A Jastrow factor for the transverse-field Ising model on a tree of eight sites

Each site has a spin ½ with Pauli matrices X, Y, Z, and a string is a product of these. Enclose the lowest eigenvalue E₀ of
  (a) H = −Z₁Z₂ + Z₂Z₃ − Z₃Z₄ + Z₄Z₅ − Z₅Z₆ − Z₅Z₇ + Z₇Z₈ − X₁ − 3X₂ − 3X₃ − X₄ − 4X₅ − 4X₆ − 3X₇ − X₈
  (b) H = −3Z₁Z₂ − 2Z₂Z₃ − 2Z₃Z₄ − 2Z₄Z₅ − 2Z₅Z₆ − 2Z₅Z₇ − 2Z₇Z₈ − 2X₁ − 2X₂ − 4X₃ − 4X₄ − 5X₅ − 2X₆ − 4X₇ − 5X₈

Bounds are rounded outwards (lower ones down, upper ones up). Percentages come from the rounded numbers as printed.

(a) Call a bond broken if its ZZ term is positive, and let ψ be the product of a factor x for each broken bond. No off-diagonal element of H is positive, so the least value of Hψ/ψ is a lower bound (Barta). Flipping a spin multiplies ψ by x for each of its bonds that breaks, and by 1/x for each that heals. Divide the size of each ZZ coupling into shares for its first and second site. Then Hψ/ψ is a sum over sites of a field term, the coefficient of X times those factors, and a bond term, the shares of the broken bonds minus those of the others. Each site can be minimized separately. Take
bond | x | shares of its two sites
1–2 | 3/4 | 1/4, 3/4
2–3 | 7/8 | 1/2, 1/2
3–4 | 3/4 | 3/4, 1/4
4–5 | 6/7 | 1/4, 3/4
5–6 | 7/8 | 1/2, 1/2
5–7 | 7/8 | 1/2, 1/2
7–8 | 3/4 | 3/4, 1/4
Each line names a site's bonds, and gives its field term plus its bond term for every pattern, in binary order with 1 for broken (00, 01, 10, 11 for two bonds):
  sites 1 (1–2) and 8 (7–8), x = (3/4), shares (1/4): −3/4 − 1/4, −4/3 + 1/4; least −13/12
  site 2 (1–2, 2–3), x = (3/4, 7/8), shares (3/4, 1/2): −63/32 − 5/4, −18/7 − 1/4, −7/2 + 1/4, −32/7 + 5/4; least −93/28
  sites 3 (2–3, 3–4) and 7 (5–7, 7–8), x = (7/8, 3/4), shares (1/2, 3/4): −63/32 − 5/4, −7/2 + 1/4, −18/7 − 1/4, −32/7 + 5/4; least −93/28
  site 4 (3–4, 4–5), x = (3/4, 6/7), shares (1/4, 1/4): −9/14 − 1/2, −7/8, −8/7, −14/9 + 1/2; least −8/7
  site 5 (4–5, 5–6, 5–7), x = (6/7, 7/8, 7/8), shares (3/4, 1/2, 1/2): −21/8 − 7/4, −24/7 − 3/4, −24/7 − 3/4, −1536/343 + 1/4, −343/96 − 1/4, −14/3 + 3/4, −14/3 + 3/4, −128/21 + 7/4; least −35/8
  site 6 (5–6), x = (7/8), shares (1/2): −7/2 − 1/2, −32/7 + 1/2; least −57/14
So E₀ ≥ −13/12 − 93/28 − 93/28 − 8/7 − 35/8 − 57/14 − 93/28 − 13/12 = −3649/168 ≥ −21.7203.

For an upper bound, take these blocks side by side (unnormalized, with Z = 1 on ↑):
  5|↑↑↑⟩ + 6|↑↑↓⟩ + 5|↑↓↑⟩ + 4|↑↓↓⟩ + 4|↓↑↑⟩ + 5|↓↑↓⟩ + 6|↓↓↑⟩ + 5|↓↓↓⟩ on sites 1, 2 and 3, with ⟨X₁⟩ = ⟨X₃⟩ = 50/51, ⟨X₂⟩ = 49/51, ⟨Z₃⟩ = 0, ⟨Z₁Z₂⟩ = 10/51, ⟨Z₂Z₃⟩ = −10/51
  6|↑↑↑⟩ + 5|↑↑↓⟩ + 6|↑↓↑⟩ + 7|↑↓↓⟩ + 7|↓↑↑⟩ + 6|↓↑↓⟩ + 5|↓↓↑⟩ + 6|↓↓↓⟩ on sites 4, 5 and 6, with ⟨X₄⟩ = ⟨X₆⟩ = 72/73, ⟨Z₄⟩ = ⟨Z₅⟩ = 0, ⟨X₅⟩ = 71/73, ⟨Z₄Z₅⟩ = −12/73, ⟨Z₅Z₆⟩ = 12/73
  3|↑↑⟩ + 4|↑↓⟩ + 4|↓↑⟩ + 3|↓↓⟩ on sites 7 and 8, with ⟨X₇⟩ = ⟨X₈⟩ = 24/25, ⟨Z₇⟩ = 0, ⟨Z₇Z₈⟩ = −7/25
A term's mean is the product of its parts' means in the blocks. This gives ⟨H⟩ = −10/51 − 10/51 − 12/73 − 12/73 − 7/25 − 50/51 − 3·(49/51) − 3·(50/51) − 72/73 − 4·(71/73) − 4·(72/73) − 3·(24/25) − 24/25 ≤ −20.4667.

Hence −21.7203 ≤ E₀ ≤ −20.4667, a gap of 6.1% of the trial energy's depth below the spectrum's mean (at 0). Numerically (uncertified) E₀ ≈ −20.6995, so the lower bound has 81% of the slack.

(b) Take
bond | x | shares of its two sites
1–2 | 1/2 | 5/4, 7/4
2–3 | 3/4 | 1/2, 3/2
3–4 | 3/4 | 1, 1
4–5 | 6/7 | 3/4, 5/4
5–6 | 3/4 | 5/4, 3/4
5–7 | 4/5 | 1, 1
7–8 | 4/5 | 3/4, 5/4
The site terms are
  site 1 (1–2), x = (1/2), shares (5/4): −1 − 5/4, −4 + 5/4; least −11/4
  site 2 (1–2, 2–3), x = (1/2, 3/4), shares (7/4, 1/2): −3/4 − 9/4, −4/3 − 5/4, −3 + 5/4, −16/3 + 9/4; least −37/12
  site 3 (2–3, 3–4), x = (3/4, 3/4), shares (3/2, 1): −9/4 − 5/2, −4 − 1/2, −4 + 1/2, −64/9 + 5/2; least −19/4
  site 4 (3–4, 4–5), x = (3/4, 6/7), shares (1, 3/4): −18/7 − 7/4, −7/2 − 1/4, −32/7 + 1/4, −56/9 + 7/4; least −161/36
  site 5 (4–5, 5–6, 5–7), x = (6/7, 3/4, 4/5), shares (5/4, 5/4, 1): −18/7 − 7/2, −225/56 − 3/2, −32/7 − 1, −50/7 + 1, −7/2 − 1, −175/32 + 1, −56/9 + 3/2, −175/18 + 7/2; least −56/9
  site 6 (5–6), x = (3/4), shares (3/4): −3/2 − 3/4, −8/3 + 3/4; least −9/4
  site 7 (5–7, 7–8), x = (4/5, 4/5), shares (1, 3/4): −64/25 − 7/4, −4 − 1/4, −4 + 1/4, −25/4 + 7/4; least −9/2
  site 8 (7–8), x = (4/5), shares (5/4): −4 − 5/4, −25/4 + 5/4; least −21/4
So E₀ ≥ −11/4 − 37/12 − 19/4 − 161/36 − 56/9 − 9/4 − 9/2 − 21/4 = −599/18 ≥ −33.2778.

For an upper bound, take these blocks side by side:
  6|↑↑↑⟩ + 4|↑↑↓⟩ + 2|↑↓↑⟩ + 3|↑↓↓⟩ + 3|↓↑↑⟩ + 2|↓↑↓⟩ + 4|↓↓↑⟩ + 6|↓↓↓⟩ on sites 1, 2 and 3, with ⟨X₁⟩ = 4/5, ⟨X₂⟩ = 48/65, ⟨X₃⟩ = 12/13, ⟨Z₃⟩ = 0, ⟨Z₁Z₂⟩ = 3/5, ⟨Z₂Z₃⟩ = 5/13
  5|↑↑↑⟩ + 4|↑↑↓⟩ + 3|↑↓↑⟩ + 4|↑↓↓⟩ + 4|↓↑↑⟩ + 3|↓↑↓⟩ + 4|↓↓↑⟩ + 5|↓↓↓⟩ on sites 4, 5 and 6, with ⟨X₄⟩ = ⟨X₆⟩ = 32/33, ⟨Z₄⟩ = ⟨Z₅⟩ = 0, ⟨X₅⟩ = 31/33, ⟨Z₄Z₅⟩ = ⟨Z₅Z₆⟩ = 8/33
  5|↑↑⟩ + 4|↑↓⟩ + 4|↓↑⟩ + 5|↓↓⟩ on sites 7 and 8, with ⟨X₇⟩ = ⟨X₈⟩ = 40/41, ⟨Z₇⟩ = 0, ⟨Z₇Z₈⟩ = 9/41
This gives ⟨H⟩ = −3·(3/5) − 2·(5/13) − 2·(8/33) − 2·(8/33) − 2·(9/41) − 2·(4/5) − 2·(48/65) − 4·(12/13) − 4·(32/33) − 5·(31/33) − 2·(32/33) − 4·(40/41) − 5·(40/41) ≤ −30.0428.

Hence −33.2778 ≤ E₀ ≤ −30.0428, a gap of 11% of the trial energy's depth below the spectrum's mean (at 0). Numerically E₀ ≈ −30.6101, so the lower bound has 82% of the slack.